At which order in the interaction does each density-matrix bound fail? H₂NAl, (4e, 4o)

The model geometry is planar C2v, with these bond lengths in Å: Al–N 1.80; each N–H 1.02. Angle: H1–N–H2 108°. H is the Coulomb Hamiltonian of 4 electrons in the 4 active orbitals of a ¹A₁ CASSCF/cc-pVDZ solution, with 9 inner orbitals (6 a₁, 1 b₁, 2 b₂) kept full. The orbitals listed are the canonical Hartree–Fock orbitals of this H. This finite model is defined by its integrals in double precision, and its lower bounds say nothing about the continuum.

Orbitals (C2v labels; main atomic weights; outer means beyond the valence shells):
1 (b₁): N 2pπ
2 (a₁): on Al; Al 3s 78%, Al 3p 19%
3 (b₂): Al 3p
4 (b₁): partly outer N p

The determinant Φ with occupations |2200⟩ lies at −297.5428 hartree. E is H's lowest singlet eigenvalue, in millihartree (mEh) from there, and −E will be called the correlation energy. Now let F be Φ's Fock operator and H(λ) = F + λ(H − F), with integrals again in double precision. E(λ) is its lowest singlet eigenvalue minus ⟨Φ|H(λ)|Φ⟩. How do the lower bounds on E(λ)/λ² depend on λ?

Energy bounds are rounded outwards (lower ones down, upper ones up). The gaps and percentages that follow come from the printed numbers, and are rounded up where marked ≤.

⟨H⟩ is linear in the one- and two-electron density matrices (the moments), so its minimum under conditions that every state obeys is a lower bound, here certified in interval arithmetic. The minimizing moments are called the optimum. With annihilators a, occupations n = a†a and their total N, ⟨B†B⟩ ≥ 0 for any linear combination B of monomials aa (D), a†a† (Q) or a†a (G). For aaa (T1) or a†aa (T2), the three-electron terms cancel in ⟨B†B + BB†⟩ ≥ 0. The moments are spin-invariant, and obey the sum rules ⟨X(N − 4)⟩ = ⟨XS_z⟩ = 0 for X = 1 or a†a.

The orbital energies are −386, −305, 138, 543 mEh. As λ → 0, E/λ² tends to the MP2 energy. In it, moving electrons i,j → a,b gives −c(x² + y² − xy)/Δ, with the repulsion integrals x = (i,a|j,b) and y = (i,b|j,a), the rise Δ in orbital energies, and c = 1, 2 or 4 orderings of the indices. The largest terms are:
1,1 → 4,4: (1,4|1,4) = 130, so −130²/1858 = −9.1
2,2 → 3,3: (2,3|2,3) = 85, so −85²/886 = −8.2
2,2 → 4,4: (2,4|2,4) = 19, so −19²/1696 = −0.2
From unrounded integrals, all terms add up to −17.62 (uncertified).

Bounds on E/λ², from above by the numerically exact full-CI state Ψ, with each gap as a share of that correlation energy. Pauli caps each spin orbital at one electron, and – was not solved.
λ | weight of Φ | upper | D+Pauli | DQ | DG | DQG | DQG+T1 | DQG+T1+T2
1/32 | 0.99999 | −17.8653 | −15144 (84668%) | −25.94 (45%) | −17.8715 (0.035%) | −17.8655 (≤ 0.0012%) | −17.8654 (≤ 0.00056%) | –
1/16 | 0.99994 | −18.1206 | −7608 (41885%) | −26.16 (44%) | −18.1328 (0.067%) | −18.1209 (0.0017%) | −18.1207 (≤ 0.00056%) | –
1/8 | 0.9997 | −18.6544 | −3841 (20490%) | −26.63 (43%) | −18.6793 (0.13%) | −18.6550 (0.0032%) | −18.6545 (≤ 0.00054%) | −18.6545 (≤ 0.00054%)
1/4 | 0.9988 | −19.8256 | −1959 (9781%) | −27.62 (39%) | −19.8789 (0.27%) | −19.8270 (0.0071%) | −19.8259 (0.0015%) | −19.8257 (≤ 0.00051%)
1/2 | 0.9937 | −22.6915 | −1021 (4399%) | −29.83 (31%) | −22.8156 (0.55%) | −22.6961 (0.020%) | −22.6925 (0.0044%) | −22.6916 (≤ 0.00045%)
1 | 0.947 | −32.0229 | −559 (1646%) | −36.87 (15%) | −32.364 (1.1%) | −32.1032 (0.25%) | −32.0322 (0.029%) | −32.0232 (0.00094%)
2 | 0.309 | −83.3617 | −372 (346%) | −149.8 (80%) | −90.17 (8.2%) | −83.955 (0.71%) | −83.4282 (0.080%) | −83.3635 (0.0022%)
−1/2 | 0.9977 | −14.4329 | −552 (3725%) | −24.64 (71%) | −14.4647 (0.22%) | −14.4499 (0.12%) | −14.4334 (0.0035%) | −14.4330 (≤ 0.00070%)
−1 | 0.993 | −12.2417 | −297 (2326%) | −23.63 (93%) | −12.2881 (0.38%) | −12.2673 (0.21%) | −12.2429 (0.0098%) | −12.2418 (≤ 0.00082%)
seconds at λ = 1 | – | – | 0.01 | 0.01 | 0.02 | 0.02 | 0.03 | 0.05

If a gap in E goes as λᵖ, then doubling λ multiplies the gap in E/λ² by 2ᵖ⁻².
conditions | λ | p
D+Pauli | 1/32 to 1/16 | 2 + log₂(7589.8794/15126.1347) = 1.0
DQ | 1/32 to 1/16 | 2 + log₂(8.0394/8.0747) = 2.0
DG | 1/32 to 1/16 | 2 + log₂(0.0122/0.0062) = 3.0
DQG | 1/2 to 1 | 2 + log₂(0.0803/0.0046) = 6.1
To judge by these couplings: D+Pauli fails already at first order; DQ gets the second-order (MP2) term wrong; DQG has an error that falls much faster than λ²; the order is not clear for DG; DQG+T1 and DQG+T1+T2 are too tight to measure.

An eigenvalue is the least value of a condition's mean square over B with coefficients of norm 1. These are uncertified, like the moments below (– if above −10⁻⁵).
λ | 1/8 | 1/4 | 1/2 | 1 | 2 | −1/2 | −1
G at the DQ optimum | −0.00016 | −0.00067 | −0.0031 | −0.015 | −1.0 | −0.0043 | −0.016
T1 at the DQG optimum | – | – | – | −0.00034 | −0.052 | −0.00080 | −0.0022
T2 at the DQG optimum | – | – | −0.00001 | −0.00051 | −0.090 | −0.0016 | −0.0046

At λ = 1/4, the DQ optimum violates G, for example on orbital 2 [on Al]. For B = a†₂↑a₂↓, B†B = (1−n₂↑)n₂↓ = n₂↓ − n₂↑n₂↓ has the rounded mean 0.0000 in Ψ, but −0.0003 in that optimum.

At λ = 2, the DQ optimum violates G, for example on orbitals 1 [N 2pπ] and 2 [on Al]. For B = a†₁↑a₂↓, B†B = (1−n₁↑)n₂↓ = n₂↓ − n₁↑n₂↓ has the mean 0.050 in Ψ, but −0.246 in that optimum.

At λ = 2, the DQG optimum violates T1, for example on orbitals 2 [on Al], 3 [Al 3p] and 4 [partly outer N p]. Take B₁ = a₄↑a₂↓a₂↑ and B₂ = a₄↑a₃↓a₃↑ (braces are anticommutators).
rounded mean of | Ψ | DQG
{B₁†, B₁} = n₂↑n₂↓n₄↑ + (1−n₂↑)(1−n₂↓)(1−n₄↑) = 1 − n₂↑ − n₂↓ − n₄↑ + n₂↑n₂↓ + n₂↑n₄↑ + n₂↓n₄↑ | 0.604 | 0.761
{B₂†, B₂} = n₃↑n₃↓n₄↑ + (1−n₃↑)(1−n₃↓)(1−n₄↑) | 0.396 | 0.234
{B₁†, B₂} = [n₄↑ + (1−n₄↑)]a†₂↑a†₂↓a₃↓a₃↑ = a†₂↑a†₂↓a₃↓a₃↑ | −0.480 | −0.479
In the last column the cross term's size exceeds the Cauchy–Schwarz limit √(0.761×0.234) = 0.422. For B = B₁ + 2B₂, ⟨B†B + BB†⟩ = 0.761 + 4×0.234 − 4×0.479 = −0.219, against 0.268 in Ψ.

At λ = −1, the DG optimum violates Q, for example on orbitals 1 [N 2pπ], 2 [on Al], 3 [Al 3p] and 4 [partly outer N p]. Take B₁ = a†₃↑a†₃↓, B₂ = a†₂↑a†₂↓ and B₃ = a†₁↑a†₄↓.
rounded mean of | Ψ | DG
B₁†B₁ = (1−n₃↑)(1−n₃↓) = 1 − n₃↑ − n₃↓ + n₃↑n₃↓ | 0.9962 | 0.9962
B₂†B₂ = (1−n₂↑)(1−n₂↓) = 1 − n₂↑ − n₂↓ + n₂↑n₂↓ | 0.0039 | 0.0039
B₃†B₃ = (1−n₁↑)(1−n₄↓) = 1 − n₁↑ − n₄↓ + n₁↑n₄↓ | 0.0000 | 0.0000
B₁†B₂ = a₃↓a₃↑a†₂↑a†₂↓ = a†₂↑a†₂↓a₃↓a₃↑ | 0.0616 | 0.0617
B₁†B₃ = a₃↓a₃↑a†₁↑a†₄↓ = a†₁↑a†₄↓a₃↓a₃↑ | 0.0000 | −0.0001
B₂†B₃ = a₂↓a₂↑a†₁↑a†₄↓ = a†₁↑a†₄↓a₂↓a₂↑ | 0.0000 | −0.0011
For B = B₁ − 11B₂ − 12B₃, the last column gives ⟨B†B⟩ = 0.9962 + 121×0.0039 + 144×0.0000 − 22×0.0617 + 24×0.0001 − 264×0.0011 = −0.1773, against 0.1129 in Ψ.

The DQ gap is 14 times the DG gap with repulsion (λ = 1), and 245 times it with attraction (λ = −1).